Ground-state bootstrap of coupled anharmonic modes

On the whole of ℝ³, with ħ = 1, H = ½(p_x² + p_y² + p_z²) + V and
  V = 2x² + 0.25x⁴ − y² + y⁴ − 0.5z² + 0.5z⁴ − 0.5xyz − 0.1xz² − 0.25yz³.
Bound the ground energy E₀ on both sides.

Bounds, including derived ones, are rounded outwards (lower ones down, upper ones up). Widths and growth factors come from the printed numbers, and keep two significant digits.

The ground state is invariant under (y, z) → (−y, −z). The partial derivatives of V are
  V_x = x³ − 0.5yz − 0.1z² + 4x
  V_y = 4y³ − 0.25z³ − 0.5xz − 2y
  V_z = −0.75yz² + 2z³ − 0.5xy − 0.2xz − z
Stationarity, ⟨[H, O]⟩ = 0, gives
  O = xp_x: ⟨p_x²⟩ = ⟨x⁴⟩ − 0.5⟨xyz⟩ − 0.1⟨xz²⟩ + 4⟨x²⟩
  O = yp_y: ⟨p_y²⟩ = 4⟨y⁴⟩ − 0.25⟨yz³⟩ − 0.5⟨xyz⟩ − 2⟨y²⟩
  O = zp_z: ⟨p_z²⟩ = −0.75⟨yz³⟩ + 2⟨z⁴⟩ − 0.5⟨xyz⟩ − 0.2⟨xz²⟩ − ⟨z²⟩
  O = p_x: ⟨x³⟩ − 0.5⟨yz⟩ − 0.1⟨z²⟩ + 4⟨x⟩ = 0
  O = yp_z − zp_y: −4⟨y³z⟩ − 0.75⟨y²z²⟩ + 2⟨yz³⟩ + 0.25⟨z⁴⟩ − 0.5⟨xy²⟩ − 0.2⟨xyz⟩ + 0.5⟨xz²⟩ + ⟨yz⟩ = 0
So E₀ = ⟨ε⟩, with ε = 0.75x⁴ + 3y⁴ − 0.75yz³ + 1.5z⁴ − 1.25xyz − 0.25xz² + 4x² − 2y² − z².

Every state has ⟨O†O⟩ ≥ 0, and the ground state also has ⟨O†[H, O]⟩ ≥ 0, as O cannot lower its energy. For O = ∂_x + W, with a polynomial W, these are ⟨P⟩ ≥ 0 and ⟨N⟩ ≥ 0, where
  P = xV_x + W² − W_x, N = ½V_xx − 2WV_x + 0.5|∇W|², and likewise in the other variables.

From below:
  O = ∂_x + 2.1x − 0.1yz − 0.1z²: P₁ = x⁴ + 0.01y²z² + 0.02yz³ + 0.01z⁴ − 0.92xyz − 0.52xz² + 8.41x² − 2.1
  O = ∂_y + 0.8y − 0.1z + 0.1xy − 0.2xz: P₂ = 0.01x²y² − 0.04x²yz + 0.04x²z² + 4y⁴ − 0.25yz³ + 0.16xy² − 0.84xyz + 0.04xz² − 1.36y² − 0.16yz + 0.01z² − 0.1x − 0.8
  O = ∂_z − 0.1y + 0.7z − 0.2xy: P₃ = 0.04x²y² − 0.75yz³ + 2z⁴ + 0.04xy² − 0.78xyz − 0.2xz² + 0.01y² − 0.14yz − 0.51z² − 0.7
  ε − 0.5P₁ − 0.5P₂ − 0.5P₃ = 0.25x⁴ − 0.025x²y² + 0.02x²yz − 0.02x²z² + y⁴ − 0.005y²z² − 0.26yz³ + 0.495z⁴ − 0.1xy² + 0.02xyz + 0.09xz² − 0.205x² − 1.325y² + 0.15yz − 0.75z² + 0.05x + 1.8
This equals 0.87 + vᵀGv, where the positive pivots of G's Gaussian elimination show that it is a sum of squares:
  v = (z², yz, y², x², x, 1), G = [0.495, −0.13, −0.05, −0.01, 0.045, −0.375; −0.13, 0.095, 0, 0.01, 0.01, 0.075; −0.05, 0, 1, −0.0125, −0.05, −0.6625; −0.01, 0.01, −0.0125, 0.25, 0, −0.14; 0.045, 0.01, −0.05, 0, 0.075, 0.025; −0.375, 0.075, −0.6625, −0.14, 0.025, 0.93], pivots ≈ 0.50, 0.061, 0.99, 0.25, 0.061, 0.018
Hence E₀ ≥ 0.87.

From above:
  O = ∂_x + 2.2x: N₄ = −4.4x⁴ + 2.2xyz + 0.44xz² − 16.1x² + 4.42
  O = ∂_y + 3.2y: N₅ = −25.6y⁴ + 1.6yz³ + 3.2xyz + 18.8y² + 4.12
  O = ∂_z + 2.5z: N₆ = 3.75yz³ − 10z⁴ + 2.5xyz + xz² − 0.75yz + 8z² − 0.1x + 2.625
  −ε − 0.24N₄ − 0.13N₅ − 0.17N₆ − 0.02V_x = 0.306x⁴ + 0.328y⁴ − 0.0955yz³ + 0.2z⁴ − 0.02x³ − 0.119xyz − 0.0256xz² − 0.136x² − 0.444y² + 0.1375yz − 0.358z² − 0.063x − 2.04265
This equals −2.48 + vᵀGv:
  v = (z², yz, y², x², x, 1), G = [0.2, −0.04775, −0.022, 0, −0.0128, −0.179; −0.04775, 0.044, 0, 0, −0.0595, 0.06875; −0.022, 0, 0.328, 0, 0, −0.222; 0, 0, 0, 0.306, −0.01, −0.13; −0.0128, −0.0595, 0, −0.01, 0.124, −0.0315; −0.179, 0.06875, −0.222, −0.13, −0.0315, 0.43735], pivots ≈ 0.20, 0.033, 0.32, 0.31, 0.0024, 0.014
Hence E₀ ≤ 2.48.

Give weight 1 to x, y and z and weight 2 to each momentum. Both conditions, for all O up to a total weight, and stationarity, for products of two such O, form a semidefinite program in the moments. Its least and greatest ⟨H⟩ bound E₀, and its duals are checked exactly. The width between the bounds is relative to the zero-point energy, E₀ − min V ≈ 2.18.

constraints | free moments | lower | upper | width | seconds
⟨V⟩ with position moments only | 18 | −0.4821 | none | — | 0.02
weight 2, without ⟨O†[H, O]⟩ ≥ 0 | 16 | 1.01 | none | — | 0.04
weight 2 (13 operators) | 24 | 1.01 | 2.37 | 0.62 | 0.04
weight 3 (32 operators) | 68 | 1.685 | 1.85 | 0.076 | 0.3
weight 4 (71 operators) | 135 | 1.699135 | 1.7045 | 0.0025 | 4
weight 5 (140 operators) | 274 | 1.69922859 | 1.699250 | 9.8×10⁻⁶ | 62

Trial states give E₀ ≤ 1.710 (Hartree product) and E₀ ≤ 1.69922917 (24 oscillator states a variable). The bootstrap's upper bound passes the first at weight 4.

With constraints left out at weight 3, each bound's distance from the opposite end of the best interval, [1.69922859, 1.69922917], grows by the factor in brackets:

restriction | lower | upper
momenta appear in no product | 1.677 (×1.6) | 2.35 (×4.3)
⟨O†O⟩ only without momenta | 0.07 (×110) | 2.34 (×4.2)
⟨O†[H, O]⟩ ≥ 0 only to weight 2, stationarity kept | 1.01 (×48) | 2.37 (×4.4)
no O of weight 3 acts on x | 1.657 (×3.0) | 1.90 (×1.3)
no O of weight 3 acts on z | 1.38 (×22) | 2.09 (×2.6)

The same constraints bound other means. The further columns are uncertified.

mean of | certified at weight 3 | a loose optimum at weight 2, without ⟨O†[H, O]⟩ ≥ 0 | Hartree product state
x | [0.008, 0.024] | 0.032 | 0.0096
x² | [0.2315, 0.2336] | 0.25 | 0.23
y² | [0.346, 0.432] | 0.67 | 0.38
z² | [0.420, 0.513] | 0.80 | 0.45
x²y² | [0.080, 0.105] | 0.17 | 0.089
yz | [−0.01, 0.12] | 0.14 | 0 within 10⁻⁴
x²z² | [0.098, 0.125] | 0.20 | 0.10
x⁴ | [0.1577, 0.1628] | 0.062 | 0.16
p_x² | [1.0804, 1.0828] | 1.03 | 1.08

The covariance of x² and y² is in [−0.021, 0.025], which leaves its sign open. O = 0.5y + z + 0.05xy + 0.05xz has zero mean, ⟨O[H, O]⟩ ≤ 0.6288 and ⟨O²⟩ ≥ 0.5339, so E₁ − E₀ ≤ 1.178 (diagonalization gives 1.011). The variance of y is at least 0.346, so the dipole sum rule makes its polarizability at least 4 × 0.346² ≥ 0.478.